The zero-point energy of springs on an open chain of six sites

Each site has a position x and a momentum p = −i∂/∂x. Enclose the lowest eigenvalue E₀ of
  (a) 2H = Σ pᵢ² + 4x₁² + 3x₂² + x₃² + x₄² + 3x₅² + 4x₆² + 3(x₁ − x₂)² + 3(x₂ − x₃)² + (x₃ − x₄)² + 3(x₄ − x₅)² + 3(x₅ − x₆)²
  (b) 2H = Σ pᵢ² + 2x₁² + 2x₂² + 2x₃² + 2x₄² + 2x₅² + 2x₆² + (x₁ − x₂)² + (x₂ − x₃)² + 4(x₃ − x₄)² + (x₄ − x₅)² + (x₅ − x₆)²

Bounds are rounded outwards (lower ones down, upper ones up), and the rounded matrix W has its diagonal lowered where the proof needs it. Percentages come from the rounded numbers as printed.

(a) The potential is xᵀKx/2, with K = [[7, −3, 0, 0, 0, 0], [−3, 9, −3, 0, 0, 0], [0, −3, 5, −1, 0, 0], [0, 0, −1, 5, −3, 0], [0, 0, 0, −3, 9, −3], [0, 0, 0, 0, −3, 7]]. Dropping the springs gives E₀ ≥ 3 + √3 ≥ 4.7320, and a product of Gaussians gives E₀ ≤ ½Σ√Kᵢᵢ = 3 + √5 + √7 ≤ 7.8819. The exact answer is ½ tr √K, so let W be a rounded, symmetric √K. With A = ∇ + Wx and R = K − W², 2H = A†·A + ΣWᵢᵢ + xᵀRx. If R is diagonally dominant then R ⪰ 0, and ½ tr W is a lower bound. The energy of the state exp(−xᵀWx/2) exceeds that by ¼ tr(RW⁻¹), which is at most (tr R)/(4w) if W ⪰ w > 0.

Keeping only the diagonal and the bonds, take W = [[2.4, −0.6, 0, 0, 0, 0], [−0.6, 2.8, −0.6, 0, 0, 0], [0, −0.6, 1.9, −0.2, 0, 0], [0, 0, −0.2, 1.9, −0.6, 0], [0, 0, 0, −0.6, 2.8, −0.6], [0, 0, 0, 0, −0.6, 2.4]].
Then R = [[0.88, 0.12, −0.36, 0, 0, 0], [0.12, 0.44, −0.18, −0.12, 0, 0], [−0.36, −0.18, 0.99, −0.24, −0.12, 0], [0, −0.12, −0.24, 0.99, −0.18, −0.36], [0, 0, −0.12, −0.18, 0.44, 0.12], [0, 0, 0, −0.36, 0.12, 0.88]], whose diagonal dominates by 0.4, 0.02, 0.09, 0.09, 0.02, 0.4. So E₀ ≥ 7.1. Gershgorin's discs give w = 1.1, and E₀ ≤ 7.1 + 4.62/(4·1.1) = 8.15, which does not improve on the earlier upper bound.

Take W = [[2.56, −0.56, −0.08, 0, 0, 0], [−0.56, 2.84, −0.6, −0.04, 0, 0], [−0.08, −0.6, 2.06, −0.24, −0.04, 0], [0, −0.04, −0.24, 2.06, −0.6, −0.08], [0, 0, −0.04, −0.6, 2.84, −0.56], [0, 0, 0, −0.08, −0.56, 2.56]].
Then R = [[0.1264, −0.024, 0.0336, −0.0416, −0.0032, 0], [−0.024, 0.2592, −0.1144, 0.052, −0.048, −0.0032], [0.0336, −0.1144, 0.3308, −0.0592, 0.052, −0.0416], [−0.0416, 0.052, −0.0592, 0.3308, −0.1144, 0.0336], [−0.0032, −0.048, 0.052, −0.1144, 0.2592, −0.024], [0, −0.0032, −0.0416, 0.0336, −0.024, 0.1264]], whose diagonal dominates by 0.024, 0.0176, 0.03, 0.03, 0.0176, 0.024. So E₀ ≥ 7.46. Gershgorin's discs give w = 1.1, and E₀ ≤ 7.46 + 1.4328/(4·1.1) ≤ 7.7857.

Hence 7.46 ≤ E₀ ≤ 7.7857, a gap of 11% of the upper bound on what the springs add (7.7857 − 4.732 = 3.0537). Numerically (uncertified) E₀ ≈ 7.6071, so the upper bound has 55% of the slack.

(b) Now K = [[3, −1, 0, 0, 0, 0], [−1, 4, −1, 0, 0, 0], [0, −1, 7, −4, 0, 0], [0, 0, −4, 7, −1, 0], [0, 0, 0, −1, 4, −1], [0, 0, 0, 0, −1, 3]]. Without springs, E₀ ≥ 3√2 ≥ 4.2426, and a product of Gaussians gives E₀ ≤ ½Σ√Kᵢᵢ = 2 + √3 + √7 ≤ 6.3779.

Take W = [[1.6, −0.3, 0, 0, 0, 0], [−0.3, 1.8, −0.2, 0, 0, 0], [0, −0.2, 2.4, −0.8, 0, 0], [0, 0, −0.8, 2.4, −0.2, 0], [0, 0, 0, −0.2, 1.8, −0.3], [0, 0, 0, 0, −0.3, 1.6]].
Then R = [[0.35, 0.02, −0.06, 0, 0, 0], [0.02, 0.63, −0.16, −0.16, 0, 0], [−0.06, −0.16, 0.56, −0.16, −0.16, 0], [0, −0.16, −0.16, 0.56, −0.16, −0.06], [0, 0, −0.16, −0.16, 0.63, 0.02], [0, 0, 0, −0.06, 0.02, 0.35]], whose diagonal dominates by 0.27, 0.29, 0.02, 0.02, 0.29, 0.27. So E₀ ≥ 5.8. Gershgorin's discs give w = 1.3, and E₀ ≤ 5.8 + 3.08/(4·1.3) = 831/130 ≤ 6.3924, which does not improve on the earlier upper bound.

Take W = [[1.68, −0.28, −0.02, 0, 0, 0], [−0.28, 1.94, −0.24, −0.04, 0, 0], [−0.02, −0.24, 2.48, −0.8, −0.04, 0], [0, −0.04, −0.8, 2.48, −0.24, −0.02], [0, 0, −0.04, −0.24, 1.94, −0.28], [0, 0, 0, −0.02, −0.28, 1.68]].
Then R = [[0.0988, 0.0088, 0.016, −0.0272, −0.0008, 0], [0.0088, 0.0988, 0.0232, −0.0152, −0.0192, −0.0008], [0.016, 0.0232, 0.15, −0.0512, −0.0152, −0.0272], [−0.0272, −0.0152, −0.0512, 0.15, 0.0232, 0.016], [−0.0008, −0.0192, −0.0152, 0.0232, 0.0988, 0.0088], [0, −0.0008, −0.0272, 0.016, 0.0088, 0.0988]], whose diagonal dominates by 0.046, 0.0316, 0.0172, 0.0172, 0.0316, 0.046. So E₀ ≥ 6.1. Gershgorin's discs give w = 1.38, and E₀ ≤ 6.1 + 0.6952/(4·1.38) ≤ 6.2260.

Hence 6.1 ≤ E₀ ≤ 6.2260, a gap of 6.4% of the upper bound on what the springs add (6.226 − 4.2426 = 1.9834). Numerically E₀ ≈ 6.1882, so the lower bound has 70% of the slack.